From density inequalities to an energy bound: Tl²⁵⁺

The thallium ion Tl²⁵⁺ has 56 electrons and a fixed nucleus, with H = Σᵢ(−½∇ᵢ² − 81/rᵢ) + W (continuum, nonrelativistic, atomic units), where W sums 1/rᵢⱼ over 1540 pairs. A state with density ρ has kinetic energy T ≥ K∫ρ^(5/3) with K = 2.235 (Lieb–Thirring, with Frank, Hundertmark, Jex and Nam's constant), and ⟨W⟩ ≥ D(ρ) − C∫ρ^(4/3) with C = 1.68 (Lieb–Oxford), where D is the Hartree energy. Use them to bound Tl²⁵⁺'s lowest energy E.

Bounds are rounded outwards (lower ones down, upper ones up). Gaps and percentages come from the printed numbers.

The Hartree–Fock determinant [Kr] 4d¹⁰ 4f¹⁰ ⁵I gives E ≤ −18691. It has T = 18692 against K∫ρ^(5/3) = 13854, and a repulsion 326 below its Hartree energy against the allowance C∫ρ^(4/3) = 710 (ρ spherically averaged). So Lieb–Thirring gives away 4838, or 26% of T, and Lieb–Oxford 384.

Without W, Lieb–Thirring gives E ≥ −1.471 × 81² × 56^(1/3) ≥ −36925, where the exact shells give −81²(2/2 + 8/8 + 18/18 + 28/32) ≥ −25424. To keep W, use D(ρ) ≥ ∫Vρ − D(σ), which drops D(ρ − σ) ≥ 0. Here σ is a sum of Gaussians of charges q and radii a, with the potential V = Σq erf(r/a)/r. Then E ≥ 56μ − D(σ) + ∫min[Kρ^(5/3) − Cρ^(4/3) − (81/r − V + μ)ρ], minimized over ρ at each point. With (q, a) = (0.9, 0.0063), (5.4, 0.03), (16.9, 0.095), (32.4, 0.26) and μ = −38, E ≥ −28679. That is still 3255 below the bare shells.

Instead, apply Lieb–Thirring only to a share ε of T, just to tame the concave term, and keep the rest exact. As f(ρ) = εKρ^(5/3) − Cρ^(4/3) ≥ −C²ρ/(4εK), that costs about εT + 56C²/(4εK) = 18692ε + 17.7/ε, which suggests ε ≈ 0.031. The full bound is best at ε = 0.03, which leaves 56 electrons in h = −0.485∇² − 81/r + V − C²/(0.12K), a shift of about 10.5. Then (q, a) = (1.3, 0.011), (5.4, 0.042), (15.8, 0.12), (33.4, 0.34) gives D(σ) ≤ 5998.79 (the unrounded sum of self-energies near 61.3, 277, 830, 1309 and cross terms near 182, 192, 144, 757, 594, 1652) and, per electron, the lower bounds 1s² −2921.20, 2s² −516.47, 2p⁶ −497.11, 3s² −148.24, 3p⁶ −139.37, 3d¹⁰ −123.11, 4s² −58.47, 4p⁶ −54.65, 4d¹⁰ −47.71, 4f¹⁰ −38.41, so E ≥ −13527.84 − 5998.79 ≥ −19527.

A better line under f is a tangent to its convex envelope g, taken at the local value of σ: f(ρ) ≥ g(σ) + g′(σ)(ρ − σ). For ε = 0.042, g = f above ρ = (C/(2εK))³ = 717, where the determinant has about 14 electrons. Now h = −0.479∇² − 81/r + V + g′(σ), with (q, a) = (0.19, 0.0057), (1.2, 0.013), (5.3, 0.044), (15.9, 0.12), (33.4, 0.34). The tables give its terms at a few radii (adding V's parts as rounded), and then its filled levels beside the unscreened ones.

r | σ | V | g′(σ)
0.01 | 75200 | 19 + 87 + 134 + 149 + 111 = 500 | 184
0.02 | 20000 | 9 + 58 + 127 + 148 + 111 = 453 | 54.5
0.05 | 4610 | 4 + 24 + 95 + 141 + 110 = 374 | 6.05
0.1 | 1030 | 2 + 12 + 53 + 121 + 108 = 296 | −6.67
0.2 | 211 | 0.9 + 6.0 + 26.5 + 78.0 + 99.3 = 210.7 | −7.52
0.5 | 17.6 | 0.4 + 2.4 + 10.6 + 31.8 + 64.3 = 109.5 | −7.52
1 | 0.0267 | 0.2 + 1.2 + 5.3 + 15.9 + 33.4 = 56.0 | −7.52

subshell | electrons | −81²/(1.916n²) | determinant's orbital energy | level ≥
1s | 2 | −3424 | −2878 | −2831.93
2s | 2 | −856 | −511 | −506.88
2p | 6 | −856 | −493 | −490.41
3s | 2 | −380 | −144 | −144.79
3p | 6 | −380 | −135 | −136.81
3d | 10 | −380 | −118 | −121.83
4s | 2 | −214 | −51.6 | −55.50
4p | 6 | −214 | −47.6 | −51.91
4d | 10 | −214 | −40.3 | −45.22
4f | 10 | −214 | −30.8 | −35.95

With D(σ) ≤ 6000.29 (the unrounded sum of self-energies near 2.53, 44.2, 255, 840, 1309 and cross terms near 18.1, 25.6, 28.4, 21.1, 156, 178, 133, 744, 583, 1662) and ∫[σg′(σ) − g(σ)] ≤ 200.68, E ≥ −13182.98 − 6000.29 − 200.68 ≥ −19384. Other shares, with σ refitted, give:

ε | constant shift: E ≥ | tangent: E ≥ | gain
0.01 | −20323 | −20320 | 3
0.02 | −19628 | −19591 | 37
0.08 | −20188 | −19502 | 686
0.2 | −23050 | −20140 | 2910

Evaluating each step in the determinant splits the gap (uncertified):

step | constant, ε = 0.03 | tangent, ε = 0.042
Lieb–Oxford | 384 | 384
Lieb–Thirring on εT | 145 | 203
replacing f by a line | 295 | 97
D(ρ − σ) | 2 | 1
the rest (orbital relaxation, mesh and rounding) | 10 | 8

The pointwise, constant and tangent bounds miss the determinant by 53%, 4.5% and 3.7% of its energy. In the last, Lieb–Oxford causes 55% of the gap. The bound −19384 closes 90% of the bare shells' gap. Onsager's smearing, which needs no share of T, gives the best bound, E ≥ −19002. The pointwise, constant and tangent bounds took 0.3, 0.7 and 5 seconds, but the constant one started from the σ of Onsager's bound, which took 3.